Two qubits with XX coupling, and one mode with transverse coupling

With Pauli matrices X, Y, Z and an untruncated oscillator a, in units of a's quantum,
H = 0.5(Z₁ + Z₂) − 0.5X₁X₂ + a†a + (X₁ − X₂)(a + a†).
Bound the ground energy E from below, by sums of squares and by constraints on the ground state's moments.

Bounds are rounded outwards (lower ones down, upper ones up). Gaps and percentages come from the printed numbers, unless stated otherwise.

H is real and commutes with Z₁Z₂(−1)^(a†a) and the relabelling (2 → 1, 1 → 2, a → −a). A Ritz state with up to 20 quanta gives E ≤ −3.57815, which is S ≈ 2.46 below the uncoupled level at −1.118. Dropping the square A†A with A = X₁ − X₂ + a leaves −2 + 0.5(Z₁ + Z₂) + 1.5X₁X₂, so E ≥ −3.8028, a gap of 0.091 S.

Any other squares A†A may be dropped too, if what remains acts on the qubits alone. Letting A combine a, a† and qubit operators of the same symmetry gives −3.6142, closing 84% of that gap. Further terms in A, the best pair first, with the runners-up in brackets:
X₁X₂a and X₁X₂a†: −3.5824, 98% closed (in their place, the pair with Z₁Z₂a would reach about −3.6012 and that with Y₁Y₂a −3.6018).

Pruned and rounded, such a certificate is H = R + Σ Qᵢⱼvᵢ†vⱼ, with Q positive semidefinite and given by its lower triangle:
v = (X₁ − X₂, X₁Z₂ − Z₁X₂, a, a†, X₁X₂a, X₁X₂a†),
Q = [1.005; 0.145, 0.022; 0.5, 0.072, 0.25; −0.5, −0.072, −0.249, 0.25; −0.5, −0.072, −0.249, 0.249, 0.25; −0.5, −0.072, −0.249, 0.249, 0.249, 0.25].
Expanding reproduces H's terms with oscillators, here up to adjoints and relabelling:
X₁a: 0.5 − 0.5 + 0.5 + 0.5 = 1
a†a: 0.25 + 0.25 + 0.25 + 0.25 = 1
iY₁a: 0.072 − 0.072 = 0
X₁Z₂a: 0.072 − 0.072 = 0
a²: −0.249 + 0.249 = 0
X₁X₂a²: −0.249 + 0.249 = 0
X₁X₂a†a: −2·0.249 + 2·0.249 = 0
What remains is R = −2.554 + 0.21(Z₁ + Z₂) + 1.012X₁X₂ + 0.044Y₁Y₂, whose lowest eigenvalue gives E ≥ −3.61. This short version closes 86% of the first gap.

Allowing every A that is linear in the oscillator is the same as minimizing ⟨H⟩ over moments of degree 2 with all ⟨A†A⟩ ≥ 0, and gives −3.5817. An eigenstate also has ⟨[H, O]⟩ = 0, which that optimum violates. Of the most violated cases, these four gain most, with shares from unrounded bounds:
[H, X₁Z₂a] = −Z₂ + iX₁Y₂ + iY₂a − X₁Z₂a + iY₁Z₂a + 2i(X₁Y₂a² + X₁Y₂a†a) has the mean −0.20. Imposed alone, it closes 32% of what is left.
[H, iY₁a] = −Z₁ + iY₁X₂ + X₁a − iY₁a + Z₁X₂a − 2(Z₁a² + Z₁a†a) has the mean 0.20. Imposed alone, it closes 8.1% of what is left.
[H, X₁X₂a²] = 2(X₁a − X₂a) − 2X₁X₂a² + i(X₁Y₂a² + Y₁X₂a²) has the mean −0.14. Imposed alone, it closes 7.5% of what is left.
[H, X₁a] = −1 + X₁X₂ − X₁a + iY₁a has the mean −0.0025. Imposed alone, it closes under 1% of what is left.
A ground state has ⟨O†[H, O]⟩ ≥ 0 as well, since O cannot lower its energy. One case limits the fourth moment:
O = a²: ⟨2(X₁a†²a − X₂a†²a) + 2a†²a²⟩ ≤ 0.

In the table O runs over the products whose commutator fits the degree, and ⟨Oᵢ†[H, Oⱼ]⟩ is a positive matrix.
constraints | moments | lower bound | gap/S | time
degree 2: squares | 19 | −3.5817 | 0.0014 | 10 ms
and [H, O] | 19 | −3.5793 | 4.7e-4 | 10 ms
and O†[H, O] | 19 | −3.57906 | 3.7e-4 | 40 ms
degree 4: squares alone | 44 | −3.5817 | 0.0014 | 40 ms
and O†[H, O] for O = a² | 44 | −3.5801 | 7.9e-4 | 30 ms
and [H, O] | 44 | −3.57854 | 1.6e-4 | 40 ms
and O†[H, O] | 44 | −3.57844* | 1.2e-4 | 0.1 s
*Proved, but the solver was too inaccurate to tell whether these constraints give more.
Squares of degree 4 alone gain nothing, as their quartic terms cannot cancel. The solver's residuals are bounded with the ground state's ‖aᵏψ‖ ≤ 2ᵏ, which follows from taking those powers for O. Maximizing ⟨H⟩ under the last row's constraints gives E ≤ −3.57767 with no trial state.

With ⟨H⟩ held below the Ritz bound, the sixth row encloses these moments of the equal mixture of ground states:
moment | first row's optimum (uncertified) | proved
⟨Z₁⟩ | −0.163 | [−0.161, −0.156]
⟨X₁X₂⟩ | −0.974 | [−0.974, −0.970]
⟨X₁a⟩ | −1.947 | [−1.951, −1.942]
⟨a²⟩ | 3.894 | [3.88, 3.91]
⟨a†a⟩ | 3.883 | [3.86, 3.90]